Ground state of 21 particles with the Yukawa repulsion exp(−3r)/r in a 2D harmonic trap

21 identical classical particles move in 2 dimensions, each with the energy U = ρ²/2 at distance ρ from the centre. Each of the 210 pairs adds v = exp(−3r)/r, with r the straight-line distance. Enclose the lowest energy E₀ over all configurations.

Bounds are rounded outwards (lower ones down, upper ones up). Gaps come from the printed bounds.

The tangent in r² at r = 1.29 gives v ≥ 0.055541 − 0.02366r² (rounded outwards). As Σ_pairs r² ≤ 21 Σρ², each particle is left with U − 0.49686ρ² ≥ 0, and E₀ ≥ 11.6. A regular 21-gon at ρ = 1.42 has the distances 0.423, 0.837, 1.232, 1.6, 1.932, 2.22, 2.46, 2.644, 2.769, 2.832. Unrounded, they give v = 0.664, 0.0970, 0.0201, 0.00515, 0.00158, 0.000576, 0.000254, 0.000136, 8.92×10⁻⁵, 7.21×10⁻⁵, with U = 1.0082, so E₀ ≤ 37.8.

The best of 600 numerical descents (one mirror line), with its particles grouped by ρ, and with distances and energies from the unrounded positions:
particles | ρ | azimuths φ (°) | nearest r | ΣU | Σv within
2 | 0.27 to 0.3 | 60 240 | 0.568 | 0.08112 | 0.31975
7 | 0.69 to 0.88 | 33 87 137 188 240 292 343 | 0.61 to 0.64 | 2.25199 | 1.42620
12 | 1.38 to 1.56 | 0 30 60 91 120 151 180 210 240 270 300 330 | 0.68 to 0.75 | 12.61068 | 1.75969
Pairs between rows add 1.95945 (1 with 2), 0.27103 (1 with 3), 3.12015 (2 with 3). The total, verified and rounded up, gives E₀ ≤ 23.801.

Let K(x, x′) = Σ_m K_m(ρ, ρ′) cos m(φ − φ′). If each K_m is a positive semidefinite form in a few functions of ρ, then Σ_ij K, with i = j included, is a sum of squares. Subtracting it and sharing the one-body terms among the pairs gives E₀ ≥ 210 min [v − 2K(x, x′) + W(x) + W(x′)] with W = [U − K(x, x)]/20. With functions adapted to the trial configuration above, a semidefinite program picks K at sampled positions, and the minimum is then bounded rigorously on small cells, and far out by the growth of U. Its dual, the relaxed optimum, is a pair distribution that no configuration need have. The table gives its (uncertified) particle count and mean ρ in zones cut midway between the rows above. Gaps are relative to 21a|v′(a)| = 12.0, with a = 0.684 the median nearest distance.
functions for m = 0, 1, … | relaxed optimum | lower bound | gap | seconds
3 2 1 1 1 | 0.37 at 0.25, 16.69 at 0.8, 3.94 at 1.56 | 16.35 | 62% | 6.4
4 3 2 2 1 1 1 | 3.45 at 0.31, 11.53 at 1.01, 6.02 at 1.44 | 20.44 | 28% | 7.1
6 4 4 3 3 2 2 1 1 1 1 | 1.57 at 0.21, 8 at 0.79, 11.43 at 1.42 | 23.149 | 5.4% | 9.0
8 6 6 5 5 4 4 3 3 2 2 2 1 1 1 | 2.51 at 0.35, 7.25 at 0.84, 11.24 at 1.47 | 23.682 | 0.99% | 9.6
10 8 8 7 7 6 6 6 5 5 4 4 3 3 3 2 2 2 1 1 1 | 1.9 at 0.28, 7.49 at 0.81, 11.61 at 1.46 | 23.730 | 0.59% | 18

A harmonic costs nothing on a thin ring where its own sum vanishes. On the trial's largest row, the unrounded angles give Σ_ij cos m(φ − φ′) = 0.001, 0.003, 0.0006, 5×10⁻⁶, 0.03, 5×10⁻⁵, 0.06, 5×10⁻⁶, 0.01, 0.07, 0.12, 143.11, 0.2, 0.13 for m = 1 to 14. Of the best kernel's gap of 0.071 (with shares from unrounded values), 17% is the trial's Σ_ij K, led by m = 0 (6%) and m = 7 (3%). Passing from sampled positions to whole cells loses 45%, and the rest is pairs above the minimum.

The number n of particles with ρ < 1.125 is 9 in the trial and 9.39 in the best kernel's relaxed optimum. Once n is fixed, pairs with two, one or no particles there can have separate minima. For n = 9 a new kernel gives 36 × 0.112417 + 108 × 0.113001 + 66 × 0.113526 ≥ 23.743. One more kernel is made for n = 0 to 8 together and one for n = 10 to 21 together (45 s in all), and each n takes the best bound from any kernel, the earlier ones included:
n | E, at least
0 to 6 | 23.853
7 | 23.813
8 | 23.771
9 | 23.743
10 | 23.746
11 | 23.759
12 | 23.771
13 | 23.783
14 | 23.796
15 to 21 | 23.808
Bounds above 23.801 rule out all but n = 8 to 14 for a ground state. In all, 23.743 ≤ E₀ ≤ 23.801, a gap of 0.48% against the tangent's 102%.